Quantum energy of scalar vibrations on a two-dimensional net with coordination 3, 4 and 5 at T = 1/4

The infinite net has sites A, B and C in each cell (r₁,r₂). The bonds are A–A(1,0), A–B, B–C, B–C(−1,0), B–C(0,−1), C–C(1,0) and their translates, where a bare letter means cell 0. Each site has one displacement u, with mass 1 on A, B and 2 on C. Bonds have energy ½κ(u − u′)², with κ = 1 on every bond. With ħ and Boltzmann's constant 1, bound W, the excess of the quantum over the classical mean energy per mode.

Bounds are rounded outwards (lower ones down, upper ones up), and the gaps between them come from the printed numbers.

W is the mean of g = T(y coth y − 1), y = 2√x, over the eigenvalues x = ω² of D, the matrix of force constants with each row divided by the mass of its site. As a sum of 2Tx/(x + ν²) over Matsubara frequencies ν, g(x) has derivatives of alternating sign. The absolute entries of D map the site weights (3, 4, 2) to (19, 25, 13), at most 13/2 times as much, so x ≤ 13/2.

Site A has three springs to mass 1, so Dᵢᵢ = 3 and (D²)ᵢᵢ = 3² + 3×1 = 12.
Site B has three springs to mass 2 and one spring to mass 1, so Dᵢᵢ = 4 and (D²)ᵢᵢ = 4² + 3×1/2 + 1 = 37/2.
Site C has two springs to mass 2 and three springs to mass 1, so Dᵢᵢ = 5/2 and (D²)ᵢᵢ = (5/2)² + 2×1/4 + 3×1/2 = 33/4.

For k = 0, 1, …, the moments mₖ = ⟨xᵏ⟩ begin 1, 19/6, 155/12, 1417/24, 13747/48, 137989/96, 1414829/192, 4904813/128. The means of (13/2 − x)xᵏ begin 10/3, 23/3, 299/12, 779/8, 6787/16, 94757/48.

A Gauss, Radau or Lobatto rule replaces the spectrum by a few weighted nodes with the same moments up to order K, fixing none, one or both ends of x's range as nodes. The others are the roots of a polynomial that is orthogonal under the weight which vanishes at those ends. The rule integrates a Hermite interpolant of g, whose remainder has one sign, so rules with a node at 0 give lower bounds and the others upper bounds.
K = 1: Lobatto gives (20/39) g(0) + (19/39) g(13/2), so W ≥ 0.499.
   Gauss gives g(19/6), so W ≤ 0.642.
K = 2: Radau gives (104/465) g(0) + (361/465) g(155/38), so W ≥ 0.590.
   Radau gives (50/63) g(23/10) + (13/63) g(13/2) ≈ 0.4062 + 0.2115, so W ≤ 0.618.
K = 3: Lobatto gives (76/507) g(0) + (368/507) g(13/4) + (21/169) g(13/2) ≈ 0 + 0.4738 + 0.1273, so W ≥ 0.6011.
   Gauss, from the roots of 208x² − 1306x + 1449, gives 0.49199 g(1.4395) + 0.50801 g(4.8393) ≈ 0.17705 + 0.43194, so W ≤ 0.6090.
K = 4: Radau, from the roots of 2898x² − 20779x + 30724, gives 0.07669 g(0) + 0.50946 g(2.0848) + 0.41385 g(5.0853) ≈ 0 + 0.2427 + 0.3633, so W ≥ 0.6060.
   Radau, from the roots of 3496x² − 19232x + 18101, gives 0.4066 g(1.205) + 0.535688 g(4.29589) + 0.05775 g(13/2) ≈ 0.12712 + 0.42150 + 0.05919, so W ≤ 0.6079.
K = 5: Lobatto, from the roots of 36202x² − 237843x + 313185, gives 0.06019 g(0) + 0.4604693 g(1.822135) + 0.44977 g(4.7478) + 0.029573 g(13/2) ≈ 0 + 0.198490 + 0.377730 + 0.030308, so W ≥ 0.60652.
   Gauss, from the roots of 28276x³ − 251870x² + 608242x − 342241, gives 0.2461 g(0.8092) + 0.41243 g(2.8500) + 0.34145 g(5.2484) ≈ 0.05540 + 0.24584 + 0.30584, so W ≤ 0.60708.
K = 6: Radau, from the roots of 2737928x³ − 27539446x² + 81489779x − 66547166, gives 0.03850 g(0) + 0.3286646 g(1.349560) + 0.333097 g(3.37910) + 0.299736 g(5.32984) ≈ 0 + 0.112437 + 0.223273 + 0.271126, so W ≥ 0.60683.
   Radau, from the roots of 5880968x³ − 48583588x² + 105592532x − 51498281, gives 0.200617 g(0.686561) + 0.406606 g(2.52671) + 0.379788 g(5.04788) + 0.012989 g(13/2) ≈ 0.039232 + 0.222633 + 0.331804 + 0.013312, so W ≤ 0.60699.

Gaps are relative to the last row's midpoint, W ≈ 0.607, and K = 9 is skipped.
K | W ≥ | W ≤ | gap/W
6 | 0.60683 | 0.60699 | 0.026%
7 | 0.606876 | 0.606921 | 0.0074%
8 | 0.606898 | 0.606911 | 0.0021%
10 | 0.6069038 | 0.6069049 | 0.00018%
11 | 0.60690411 | 0.60690444 | 5.4×10⁻⁵%
These rules and 20 exact moments took 0.08 s. The Wigner–Kirkwood series begins 19/18 − 31/27 + 5668/2835 − 54988/14175 ≈ −1.973, with growing terms. Over a range of T, K = 8 gives:
T | W ≥ | W ≤
1 | 0.247691 | 0.247692
1/2 | 0.426564 | 0.426565
1/4 | 0.606898 | 0.606911
1/8 | 0.72366 | 0.72414
1/16 | 0.7846 | 0.7863

The derivatives of √x and ln x alternate too, so the K = 11 rules put the zero-point energy per mode at 0.8469 ≤ ⟨ω⟩/2 ≤ 0.8484. For the classical free energy T⟨ln(ω/T)⟩ they give only the upper bound 0.4621, since the lower rule has a node at ω = 0.